Two-electron density-matrix bounds for GeCl₂, (14e, 10o)

The model geometry is C2v, with these bond lengths in Å: each Ge–Cl 2.19. Angle: Cl1–Ge–Cl2 100°. H is the Coulomb Hamiltonian of 14 electrons in the 10 natural orbitals of a ¹A₁ CASSCF/def2-SVP solution, with 26 inner orbitals (12 a₁, 2 a₂, 4 b₁, 8 b₂) kept full. This finite model is defined by its integrals in double precision, and its lower bounds say nothing about the continuum.

Orbitals (C2v labels; main atomic weights):
1 (a₁): nonbonding; Cl 3p 95%
2 (b₂): nonbonding; Cl 3p 97%
3 (a₂): nonbonding π; Cl 3p 99%
4 (b₁): π(Ge–Cl); Cl 3p 88%, Ge 4p 12%
5 (a₁): σ(Ge–Cl); Cl 3p 66%, Ge 4s 24%
6 (b₂): σ(Ge–Cl); Cl 3p 80%, Ge 4p 18%
7 (a₁): on Ge; Ge 4s 62%, Ge 4p 28%
8 (b₁): Ge 4pπ
9 (a₁): σ*(Ge–Cl); Ge 4p 52%, Cl 3p 25%
10 (b₂): σ*(Ge–Cl); Ge 4p 68%, Cl 3p 20%

The determinant Φ with occupations |2222222000⟩ lies at −2993.8963 hartree. E is H's lowest singlet eigenvalue, in millihartree (mEh) from there, and −E will be called the correlation energy. How closely does each positivity condition bound E, and what does it forbid?

Energy bounds are rounded outwards (lower ones down, upper ones up). The gaps and percentages that follow come from the printed numbers, and are rounded down where marked ≥.

⟨H⟩ is linear in the one- and two-electron density matrices (the moments), so its minimum under conditions that every state obeys is a lower bound, here certified in interval arithmetic. The minimizing moments are called the optimum. With annihilators a, occupations n = a†a and their total N, ⟨B†B⟩ ≥ 0 for any linear combination B of monomials aa (D), a†a† (Q) or a†a (G). For aaa (T1) or a†aa (T2), the three-electron terms cancel in ⟨B†B + BB†⟩ ≥ 0. The moments are spin-invariant, and obey the sum rules ⟨X(N − 14)⟩ = ⟨XS_z⟩ = 0 for X = 1 or a†a. So the 14 electrons form 28 singlet and 63 triplet pairs, and the 6 holes 6 and 9. The 737 distinct moments fill blocks of these sizes.
operators | A₁ | A₂ | B₁ | B₂
D, Q, spin 0 | 20 | 10 | 11 | 14
D, Q, spin 1 | 10 | 10 | 11 | 14
G, spin 0 | 30 | 20 | 22 | 28
G, spin 1 | 30 | 20 | 22 | 28
T1, spin 1/2 | 88 | 77 | 78 | 87
T1, spin 3/2 | 26 | 34 | 30 | 30
T2, spin 1/2 | 268 | 232 | 236 | 264
T2, spin 3/2 | 114 | 111 | 108 | 117

H couples Φ by V = 77 mEh to a function with occupations |2222220200⟩ that lies Δ = 443 above it, so those two alone reach about Δ/2 − √(V² + Δ²/4) = −13. Full CI (1,294 ¹A₁ functions) gives a state Ψ with the leading weights |2222222000⟩ 0.945, |2222220200⟩ 0.022, |2222112011⟩ 0.0038, |2222220002⟩ 0.0028, |2222022020⟩ 0.0024, |2221212101⟩ 0.0023 and occupations 1.998, 1.997, 1.994, 1.992, 1.985, 1.980, 1.942, 0.060, 0.027, 0.025. Ψ proves E ≤ −49.3867 and is numerically exact, so a lower bound's gap to that is its own slack. Among cheaper upper bounds, CISD (74 functions) gives −46.3, CISDT (308 functions) gives −48.22 and CISDTQ (785 functions) gives −49.345.

In the ladder, Pauli caps each spin orbital at one electron. An eigenvalue is the least value of a condition's mean square over B with coefficients of norm 1, and the last column has those below −10⁻⁵ of the next two conditions, at each optimum.
conditions | E ≥ | gap | gap over −E | seconds | eigenvalues
D | −13719 | 13669.6133 | 27679% | 0.3 | Q −6.0, G −42
D+Pauli | −10445 | 10395.6133 | 21049% | 0.3 | Q −1.0, G −11
DQ | −160.7 | 111.3133 | 225% | 0.3 | G −0.46, T1 −0.13
DG | −74.1 | 24.7133 | 50% | 0.5 | Q −0.050, T1 −0.034
DQG | −54.44 | 5.0533 | 10% | 0.6 | T1 −0.0056, T2 −0.0081
DQG+T1 | −52.48 | 3.0933 | 6.3% | 1.5 | T2 −0.0027
DQG+T2 | −49.5047 | 0.1180 | 0.24% | 10 | –
DQG+T1+T2 | −49.5047 | 0.1180 | 0.24% | 12 | –

D alone lets orbital 6 [σ(Ge–Cl)] hold 5.76 electrons, and Pauli closes 24% of the D gap.

The D+Pauli optimum violates Q, for example on orbital 3 [nonbonding π]. For B = a†₃↑a†₃↓, B†B = (1−n₃↑)(1−n₃↓) = 1 − n₃↑ − n₃↓ + n₃↑n₃↓ has the rounded mean 0.000 in Ψ, but −0.999 in that optimum. In all, Q closes 99% of the D+Pauli gap. Imposing this inequality alone gains next to nothing.

The DQ optimum violates G, for example on orbitals 9, 10 [σ*(Ge–Cl)]. For B = a†₁₀↑a₉↑, B†B = n₉↑(1−n₁₀↑) = n₉↑ − n₉↑n₁₀↑ has the mean 0.012 in Ψ, but −0.051 in that optimum. In all, G closes 95% of the DQ gap. Imposing this inequality alone gives E ≥ −156.5, or 4.0% of the gain from G. All of G on these 2 orbitals gives E ≥ −155.5, or 4.9% of that gain.

The DG optimum violates Q, for example on orbitals 1, 2 [nonbonding]. Take B₁ = a†₁↑a†₁↓ and B₂ = a†₂↑a†₂↓.
rounded mean of | Ψ | DG
B₁†B₁ = (1−n₁↑)(1−n₁↓) = 1 − n₁↑ − n₁↓ + n₁↑n₁↓ | 0.000 | 0.003
B₂†B₂ = (1−n₂↑)(1−n₂↓) = 1 − n₂↑ − n₂↓ + n₂↑n₂↓ | 0.000 | 0.000
B₁†B₂ = a₁↓a₁↑a†₂↑a†₂↓ = a†₂↑a†₂↓a₁↓a₁↑ | 0.000 | −0.012
In the last column B₂ has a mean square of about zero, which by Cauchy–Schwarz leaves no room for such a cross term. For B = B₁ + B₂, ⟨B†B⟩ = 0.003 + 0.000 − 2×0.012 = −0.021, against 0.000 in Ψ. In all, Q closes 80% of the DG gap. Imposing this 2×2 block alone gains next to nothing. All of Q on these 2 orbitals gives E ≥ −73.3, or 4.1% of the gain from Q.

The DQG optimum violates T1, for example on orbitals 5 [σ(Ge–Cl)], 7 [on Ge], 8 [Ge 4pπ] and 10 [σ*(Ge–Cl)]. Take B₁ = a₁₀↑a₈↑a₅↓ and B₂ = a₁₀↑a₈↑a₇↓ (braces are anticommutators).
rounded mean of | Ψ | DQG
{B₁†, B₁} = n₅↓n₈↑n₁₀↑ + (1−n₅↓)(1−n₈↑)(1−n₁₀↑) = 1 − n₅↓ − n₈↑ − n₁₀↑ + n₅↓n₈↑ + n₅↓n₁₀↑ + n₈↑n₁₀↑ | 0.0054 | 0.0074
{B₂†, B₂} = n₇↓n₈↑n₁₀↑ + (1−n₇↓)(1−n₈↑)(1−n₁₀↑) | 0.0036 | 0.0000
{B₁†, B₂} = [n₈↑n₁₀↑ − (1−n₈↑)(1−n₁₀↑)]a†₅↓a₇↓ = −(1 − n₈↑ − n₁₀↑)a†₅↓a₇↓ | 0.0022 | 0.0044
In the last column B₂ has a mean square of about zero, which by Cauchy–Schwarz leaves no room for such a cross term. For B = B₁ − 2B₂, ⟨B†B + BB†⟩ = 0.0074 + 4×0.0000 − 4×0.0044 = −0.0102, against 0.0110 in Ψ. In all, T1 closes 39% of the DQG gap. Imposing this 2×2 block alone gives E ≥ −54.33, or 5.6% of the gain from T1. All of T1 on these 4 orbitals gives E ≥ −54.28, or 8.2% of that gain.

The DQG optimum violates T2, for example on orbitals 6 [σ(Ge–Cl)], 7 [on Ge] and 9, 10 [σ*(Ge–Cl)]. Take B₁ = a†₉↓a₉↑a₆↑ and B₂ = a†₉↓a₁₀↑a₇↑.
rounded mean of | Ψ | DQG
{B₁†, B₁} = n₆↑n₉↑(1−n₉↓) + (1−n₆↑)(1−n₉↑)n₉↓ = n₉↓ + n₆↑n₉↑ − n₆↑n₉↓ − n₉↑n₉↓ | 0.0057 | 0.0031
{B₂†, B₂} = n₇↑(1−n₉↓)n₁₀↑ + (1−n₇↑)n₉↓(1−n₁₀↑) | 0.0063 | 0.0016
{B₁†, B₂} = [(1−n₉↓) + n₉↓]a†₆↑a†₉↑a₁₀↑a₇↑ = a†₆↑a†₉↑a₁₀↑a₇↑ | −0.0027 | −0.0037
In the last column the cross term's size exceeds the Cauchy–Schwarz limit √(0.0031×0.0016) = 0.0022. For B = B₁ + B₂, ⟨B†B + BB†⟩ = 0.0031 + 0.0016 − 2×0.0037 = −0.0027, against 0.0066 in Ψ. In all, T2 closes 98% of the DQG gap. Imposing this 2×2 block alone gives E ≥ −54.40, or 0.8% of the gain from T2. All of T2 on these 4 orbitals gives E ≥ −54.09, or 7.1% of that gain.

The DQG+T1 optimum violates T2, for example on orbitals 5 [σ(Ge–Cl)] and 7 [on Ge]. Take B₁ = a†₇↓a₇↑a₅↑ and B₂ = a†₅↓a₇↑a₅↑.
rounded mean of | Ψ | DQG+T1
{B₁†, B₁} = n₅↑n₇↑(1−n₇↓) + (1−n₅↑)(1−n₇↑)n₇↓ = n₇↓ + n₅↑n₇↑ − n₅↑n₇↓ − n₇↑n₇↓ | 0.0027 | 0.0032
{B₂†, B₂} = n₅↑(1−n₅↓)n₇↑ + (1−n₅↑)n₅↓(1−n₇↑) | 0.0037 | 0.0027
{B₁†, B₂} = −[n₅↑n₇↑ − (1−n₅↑)(1−n₇↑)]a†₅↓a₇↓ = (1 − n₅↑ − n₇↑)a†₅↓a₇↓ | 0.0029 | 0.0038
In the last column the cross term's size exceeds the Cauchy–Schwarz limit √(0.0032×0.0027) = 0.0029. For B = B₁ − B₂, ⟨B†B + BB†⟩ = 0.0032 + 0.0027 − 2×0.0038 = −0.0017, against 0.0006 in Ψ. In all, T2 closes 96% of the DQG+T1 gap. Imposing this 2×2 block alone gives E ≥ −52.41, or 2.4% of the gain from T2. All of T2 on these 2 orbitals gives E ≥ −52.41, or 2.4% of that gain.

The optima's moments, here and above, are uncertified. In this selection, n with no arrow counts both spins, and S is an orbital's spin.
rounded mean of | Ψ | DQG+T1+T2 | DQG+T1 | DQG | DQ
n₁ | 1.998 | 1.998 | 1.997 | 1.997 | 1.983
n₂ | 1.997 | 1.997 | 1.996 | 1.996 | 1.937
n₃ | 1.994 | 1.994 | 1.992 | 1.992 | 1.972
n₄ | 1.992 | 1.992 | 1.990 | 1.990 | 1.896
n₅ | 1.985 | 1.985 | 1.984 | 1.981 | 1.947
n₆ | 1.980 | 1.980 | 1.979 | 1.977 | 1.920
n₇ | 1.942 | 1.941 | 1.936 | 1.932 | 1.908
n₈ | 0.060 | 0.061 | 0.072 | 0.078 | 0.245
n₉ | 0.027 | 0.027 | 0.029 | 0.029 | 0.094
n₁₀ | 0.025 | 0.026 | 0.027 | 0.029 | 0.098
a†₈↑a†₈↓a₇↓a₇↑ | −0.146 | −0.146 | −0.152 | −0.159 | −0.155
a†₁₀↑a†₁₀↓a₇↓a₇↑ | −0.052 | −0.052 | −0.056 | −0.063 | −0.139
a†₉↑a†₉↓a₅↓a₅↑ | −0.049 | −0.050 | −0.063 | −0.073 | −0.151
S₄·S₈ | −0.004 | −0.004 | −0.004 | −0.005 | −0.054
S₉·S₁₀ | −0.004 | −0.004 | −0.003 | −0.002 | 0.037

So −49.5047 ≤ E ≤ −49.3867. CISD provably holds at least 46.3/54.44 ≥ 85.0% of the correlation energy by DQG, and 46.3/49.5047 ≥ 93.5% by DQG+T1+T2.